Blume–Emery–Griffiths model on the diamond lattice, with J₁, K₁, h and D

The infinite diamond lattice has sites (0,0,0), (1,1,1), repeated with periods (2,2,0), (2,0,2) and (0,2,2), with metric R² = x² + y² + z². Each site has a spin S = 0 or ±1, and H = Σ J SᵢSⱼ + Σ K Sᵢ²Sⱼ² + Σ D Sᵢ² − Σ h Sᵢ, counting each pair once, with couplings labelled by symmetry class.

class | R² | example | pairs per site
1 | 3 | (0,0,0) to (1,1,1) | 2

Bound the ground-state energy per site, E₀, for (J₁, K₁, h, D) = (3, 1, 8, 1), (3, 3, 1, 3), (3, −1, 1, 4) and (−5, 1, 1, 2).

With spatial averages M = ⟨S⟩, Q = ⟨S²⟩, C = ⟨SᵢSⱼ⟩ and X = ⟨Sᵢ²Sⱼ²⟩, the energy per site is E = 2J₁C₁ + 2K₁X₁ − hM + DQ. An inequality that holds in every state of a small cluster can be averaged over all the cluster's symmetry images. That makes it a linear constraint on these moments in any configuration, periodic or not. Below, a, b, c, … are the values on a cluster's sites, in order, and brackets give the classes of their pairs. Each step adds a constraint that the last optimum violates, and minimizes E again. The steps were picked from a wider search, with the final certificate known.

For (3, 1, 8, 1), E = −8M + Q + 6C₁ + 2X₁. Term by term, E ≥ −14 at the moments (M, Q, C₁, X₁) = (1, 0, −1, 0).
On the site a (0,0,0), the integer N = a has ⟨N⟩ = M and ⟨N²⟩ = Q, so N(N−1) ≥ 0 gives L₁ = −M + Q ≥ 0. It was −1 at the last optimum; now linear programming gives E ≥ −13 at (1, 1, −1, 0).
On (0,0,0), (1,1,1) [in class 1], (a+b)(a+b−1) ≥ 0 gives L₂ = −M + Q + C₁ ≥ 0. It was −1; now E ≥ −7 at (1, 1, 0, 0).
On the sites of L₂, (a+b−1)(a+b−2) ≥ 0 gives L₃ = 1 − 3M + Q + C₁ ≥ 0. It was −1; now E ≥ −6 at (1/2, 1, −1/2, 0).
On the sites of L₂, −a² − b² + a²b² ≥ −1 in all 3² states, so L₄ = 1 − 2Q + X₁ ≥ 0. It was −1; now E ≥ −4 at (1/2, 1, −1/2, 1).
On the sites of L₂, −a − b + a² + b² + ab − a²b² ≥ 0 in all 3² states, so L₅ = −2M + 2Q + C₁ − X₁ ≥ 0. It was −1/2; now E ≥ −7/2 at (1/2, 1/2, 0, 0).
The certificate is E + 7/2 = (9/2)L₂ + (1/2)L₃ + 3L₄ + L₅, in which no term is negative. From above, a search of periodic cells suggests S = +1 where x ≡ 1 mod 2; otherwise S = 0 (2-site cell). Per cell SᵢSⱼ sums to 0 over 4 pairs, which matches the optimum, so E₀ = −7/2.
Relative to the ordering energy (a uniformly random configuration’s energy minus this one’s), 14/9 + 7/2 = 91/18, the gap went 208%, 188%, 69%, 49%, 9.9%, 0, and dropping one constraint reopens it to 40% (L₂), 49% (L₄) or 9.9% (L₅). Dropping just L₃ costs nothing. For general couplings the multipliers are (4J₁ + 4K₁ − h + D)/2 on L₂, (4K₁ + h + D − 4J₁)/2 on L₃, 2J₁ − 2K₁ − D on L₄ and 2J₁ − 4K₁ − D on L₅. Varying h alone, the proof holds for 7 ≤ h ≤ 17. Below 7 the structure is beaten by S = −1 where x ≡ 0 mod 2; otherwise S = +1 (2-site cell), with moments (0, 1, −1, 1). Above 17 it is beaten by S = +1 everywhere, with moments (1, 1, 1, 1).

For (3, 3, 1, 3), E = −M + 3Q + 6C₁ + 6X₁. With L₁ to L₅, E ≥ −5 at (−1, 0, −1, 0).
On the sites of L₂, (a+b)(a+b+1) ≥ 0 gives L₆ = M + Q + C₁ ≥ 0. It was −2; now E ≥ −3/2 at (0, 1/2, −1/2, 0).
On the sites of L₂, ab + a²b² ≥ 0 in all 3² states, so L₇ = C₁ + X₁ ≥ 0. It was −1/2; now E ≥ 0 at (0, 0, 0, 0).
The certificate is E = 2L₂ + L₆ + 3L₇ + 3X₁. Take S = 0 everywhere. Per cell SᵢSⱼ sums to 0 over 4 pairs, which matches the optimum, so E₀ = 0.
Relative to the ordering energy, 14/3, the gap went 107%, 32%, 0, and dropping one constraint reopens it to 32% (L₇). Dropping just L₂ or L₆ costs nothing. As C₁ = L₇ − X₁, any configuration within ε of E₀ has −(1/3)ε ≤ C₁ ≤ (1/3)ε.

For (3, −1, 1, 4), E = −M + 4Q + 6C₁ − 2X₁. With L₁ to L₇, E ≥ −4 at (0, 1, −1, 1).
The certificate is E + 4 = (5/2)L₂ + (3/2)L₆ + 2(1 + C₁) + 2(1 − X₁). Take S = −1 where x ≡ 0 mod 2; otherwise S = +1 (2-site cell). Per cell SᵢSⱼ sums to −4 over 4 pairs, which matches the optimum, so E₀ = −4.
Relative to the ordering energy, 16/9 + 4 = 52/9, dropping one constraint reopens the gap to 52% (L₆). Dropping just L₂ costs nothing. For general couplings the multipliers are (h + D)/2 on L₂, (D − h)/2 on L₆, 2J₁ − D on (1 + C₁) and −2K₁ on (1 − X₁). Varying h alone, the proof holds for −4 ≤ h ≤ 4.

For (−5, 1, 1, 2), E = −M + 2Q − 10C₁ + 2X₁. With L₁ to L₇, E ≥ −10 at (0, 0, 1, 0).
On the sites of L₂, (b−a)(b−a−1) ≥ 0 gives L₈ = Q − C₁ ≥ 0. It was −1; now E ≥ −7 at (1, 1, 1, 1).
The certificate is E + 7 = L₁ + 2L₄ + 5L₈ + 5(1 − C₁). Take S = +1 everywhere. Per cell SᵢSⱼ sums to 4 over 4 pairs, which matches the optimum, so E₀ = −7.
Relative to the ordering energy, 20/9 + 7 = 83/9, the gap went 33%, 0, and dropping one constraint reopens it to 22% (L₄) or 33% (L₈). Dropping just L₁ costs nothing. For general couplings the multipliers are h on L₁, 2K₁ on L₄, 4K₁ − h + D on L₈ and h − 2J₁ − 4K₁ − D on (1 − C₁). Varying h alone, the proof holds for 0 ≤ h ≤ 6.

The searches whose results were kept took 0.2 s.